Quantum bond vibrations in a C₂₈H₁₆ skeleton with seven six-membered rings

In a Su–Schrieffer–Heeger model without Coulomb terms, 28 π electrons in all, each of spin ½, move on 28 carbon atoms, bonded along 1–2–3–4–5–6–7–8–9–10–11–12–13–14–1, 2–28–27–26–4, 3–12, 5–10, 6–21–20–19–18–7, 8–15–16–17–18, 16–25–24–23–22–17. The one-electron matrix h has −t on each of the 34 bonds, and each t is the coordinate of its own untruncated oscillator, with the potential (t − 1)²/κ and the quantum ω. In units of an unstrained bond's hopping, κ = 1 and ω = 0.2. Enclose the ground energy E, counted from the free oscillators' zero-point energy.

Bounds are rounded outwards (lower ones down, upper ones up), and both terms of a bond's energy are rounded so as to lower it. The tables' gaps come from the printed numbers.

At t = 1, det(x + h) = x²(x − 1)²(x + 1)²(x²² − 32x²⁰ + 444x¹⁸ − 3519x¹⁶ + 17664x¹⁴ − 58816x¹² + 132161x¹⁰ − 199678x⁸ + 197924x⁶ − 121945x⁴ + 41798x² − 6019). The occupied Hückel levels are −2.614, −2.416, −2.093, −1.848, −1.740, −1.637, −1.354, −1.222, −1.149, −1.000, −1.000, −0.808, −0.726, 0, which give −39.214. A Lewis structure that doubles 2–28, 4–5, 6–21, 7–18, 8–15, 9–10, 11–12, 13–14, 16–25, 17–22, 19–20, 23–24, 26–27, at t = 2, gives E ≤ −13·3 = −39.

At any geometry the electrons' energy is at least −tr|X|, with X = h − μ, and tr|X| ≤ tr(A + XA⁻¹X)/2 for every matrix A > 0. That is quadratic in the t's, so H lies above a set of softened harmonic oscillators. For μ = 0 and a diagonal A, each atom adds −A/2. A bond gains −ct², with c the mean of 1/A on its two atoms, and its ground energy is −c/(1 − κc) + (ω/2)(√(1 − κc) − 1).
A = 2.6, as in McClelland's bound, gives E ≥ −28·1.3 − 34(0.625 + 0.0216) = −58.3844. Better, take A = 2.4 on the 16 atoms with two bonds and 2.8 on the twelve atoms with three bonds:
nine bonds of type 2–2: c = 5/12, 1 − κc = 7/12, energy −0.7143 − 0.0237
14 bonds of type 2–3: c = 65/168, 1 − κc = 103/168, energy −0.6311 − 0.0217
eleven bonds of type 3–3: c = 5/14, 1 − κc = 9/14, energy −0.5556 − 0.0199
So E ≥ −(16·2.4 + 12·2.8)/2 − 9·0.738 − 14·0.6528 − 11·0.5755 = −58.1117.

From above, relaxing the bonds to t = 1 + κp, with p the bond order, moves the levels to −4.03, −3.76, −3.31, −2.96, −2.80, −2.60, −2.14, −1.94, −1.85, −1.62, −1.53, −1.30, −1.24, 0, at an elastic cost of 11.487. From the unrounded levels, that determinant gives E ≤ −50.685, and mixing in states with one phonon and one electron–hole pair gives E ≤ −50.962 (70 ms). The unrounded levels' HOMO–LUMO gap stays at 0. The tables give upper minus lower bound relative to the upper bound's gain over Hückel, here 11.748. The choice A = |X|, with μ at the Fermi level, makes the inequality exact at one geometry. The first two rows are worked above, and the last bound is a separate certificate with a full matrix A.
A | E ≥ | gap
a number | −58.3844 | 63%
by number of bonds | −58.1117 | 61%
|X| with every t ≈ 1.58 | no bound: A is singular | undefined
|X| at the relaxed geometry | no bound: A is singular | undefined
optimized (20 ms) | −52.395 | 12%

The optimized A leaves frequencies of 0.35 to 0.80 times ω. Against the determinant it loses 1.710, 29% of that in the potential's minimum and 71% in zero-point energy, while the phonon admixture gains 0.277. Uncertified:
bonds | relaxed t | mean t in the lower bound
1–2, 2–3 | 1.54 | 1.53
1–14, 13–14 | 1.67 | 1.66
2–28 | 1.54 | 1.54
3–4 | 1.54 | 1.52
3–12 | 1.49 | 1.48
4–5 | 1.48 | 1.47
4–26, 8–9 | 1.59 | 1.58
5–6 | 1.47 | 1.47
5–10 | 1.52 | 1.50
6–7, 12–13 | 1.55 | 1.54
6–21 | 1.58 | 1.57
7–8 | 1.44 | 1.44
7–18 | 1.57 | 1.56
8–15, 11–12 | 1.59 | 1.57
9–10 | 1.55 | 1.55
10–11 | 1.56 | 1.55
15–16 | 1.57 | 1.55
16–17, 16–25 | 1.53 | 1.52
17–18 | 1.41 | 1.41
17–22 | 1.60 | 1.59
18–19 | 1.61 | 1.59
19–20 | 1.66 | 1.65
20–21 | 1.68 | 1.67
22–23 | 1.71 | 1.69
23–24 | 1.58 | 1.58
24–25 | 1.74 | 1.72
26–27 | 1.65 | 1.64
27–28 | 1.69 | 1.68

one change | range of relaxed t | E ≥, relaxed A | E ≥, optimized A | E ≤ | gap
ω = 0.03 | as above | singular | −51.266 | −50.732 | 4.6%
ω = 0.3 | as above | singular | −52.983 | −51.076 | 16%
ω = 0.5 | as above | singular | −54.079 | −51.276 | 23%
ω = 1 | as above | singular | −56.570 | −51.669 | 39%
κ = 0.1 | 1.04 to 1.07 | singular | −40.692 | −40.402 | 24%
κ = 0.2 | 1.09 to 1.14 | singular | −42.043 | −41.585 | 19%
κ = 0.3 | 1.13 to 1.22 | singular | −43.369 | −42.765 | 17%
κ = 1.2 | 1.49 to 1.90 | singular | −54.938 | −53.292 | 12%
κ = 1.5 | 1.60 to 2.14 | singular | −58.743 | −56.783 | 11%